Temple's inequality by Wick ordering in two dimensions

(a) A particle in two dimensions has H = −∇² + V with V = 2x⁴ + y⁴/10 − xy/5 + y² (ħ²/2m = 1). E₀ is its lowest energy. Enclose E₀ from the mean and variance of H in a Gaussian.
(b) As in (a), with V = 2x⁴ + y⁴/10 + 4x² − xy/5 + y².

Bounds are rounded outwards (lower ones down, upper ones up), and energy variances are rounded up. Gaps and percentages come from the rounded numbers as printed.

(a) The ground state is unchanged by every reversal of coordinates that keeps V; let E₁ be the next such level. With V₀ = x² + y²,
  V − V₀ = 2(x² − y²/8 − 1/4)² + (11/160)(y² − 10/11)² + (1/2)(xy − 1/5)² − 111/550
V₀'s first such excited state is the one that grows as x² times its Gaussian, at 1 + 1 + 2 + 2 = 6, so E₁ ≥ 6 − 111/550 > 57/10 = ρ. If E₁ ≥ ρ, then (H − E₀)(H − ρ) ≥ 0, so a state of mean energy η < ρ and variance σ² gives Temple's bounds η − σ²/(ρ − η) ≤ E₀ ≤ η.

If a Gaussian φ² gives x the variance α, the Wick powers :x²: = x² − α, :x³: = x³ − 3αx and :x⁴: = x⁴ − 6αx² + 3α² are orthogonal, with ⟨(:xⁿ:)²⟩ = n!αⁿ. Mixed powers are their products. In them, the constant term of Hφ/φ is η and the rest gives σ².

Take φ = e^(−x² − y²/2), with variances (1/4, 1/2). Then
  Hφ/φ = 2x⁴ + y⁴/10 − 4x² − xy/5 + 3
    = 2:x⁴: + (1/10):y⁴: − :x²: − (1/5):xy: + (3/10):y²: + 49/20
  σ² = 2²(3/32) + (1/10)²(3/2) + (1/8) + (1/5)²(1/8) + (3/10)²(1/2) ≤ 0.565
with 66% of that from :x⁴:. So η = 49/20 and E₀ ≥ 49/20 − 0.565/(57/10 − 49/20) = 2959/1300 > 2.276.

So 2.276 ≤ E₀ ≤ 2.450, a gap of 7.3% of the zero-point energy (2.40). Numerically (uncertified) E₀ ≈ 2.4004. On the same scale the lower bound misses it by 5.2%, and the upper by 2.1%.

(b) With V₀ = 4x² + 16y²/9,
  V − V₀ = 2(x² − y²/12 − 1/12)² + (31/360)(y² − 145/31)² + (1/3)(xy − 3/10)² + x²/3 − 17929/9300
V₀'s first such excited state is the one that grows as y² times its Gaussian, at 2 + 4/3 + 8/3 + 8/3 = 26/3, so E₁ ≥ 26/3 − 17929/9300 > 67/10 = ρ.

Take φ = e^(−3x²/2 − y²/2), with variances (1/6, 1/2). Then
  Hφ/φ = 2x⁴ + y⁴/10 − 5x² − xy/5 + 4
    = 2:x⁴: + (1/10):y⁴: − 3:x²: − (1/5):xy: + (3/10):y²: + 409/120
  σ² = 2²(1/54) + (1/10)²(3/2) + 3²(1/18) + (1/5)²(1/12) + (3/10)²(1/2) ≤ 0.638
with 78% of that from :x²:. So η = 409/120 and E₀ ≥ 409/120 − 0.638/(67/10 − 409/120) > 3.214.

Take φ = e^(−5x²/4 − 7y²/12), with variances (1/5, 3/7). Then
  Hφ/φ = 2x⁴ + y⁴/10 − 9x²/4 − xy/5 − 13y²/36 + 11/3
    = 2:x⁴: + (1/10):y⁴: + (3/20):x²: − (1/5):xy: − (131/1260):y²: + 12337/3675
  σ² = 2²(24/625) + (1/10)²(1944/2401) + (3/20)²(2/25) + (1/5)²(3/35) + (131/1260)²(18/49) ≤ 0.171
with 90% of that from :x⁴:. So η = 12337/3675 and E₀ ≥ 12337/3675 − 0.171/(67/10 − 12337/3675) > 3.305.

So 3.305 ≤ E₀ ≤ 3.358, a gap of 1.6% of the zero-point energy. Numerically (uncertified) E₀ ≈ 3.3486. On the same scale the lower bounds 3.214 and 3.305 miss it by 4.0% and 1.3%, and the upper bounds 3.409 and 3.358 by 1.8% and 0.28%.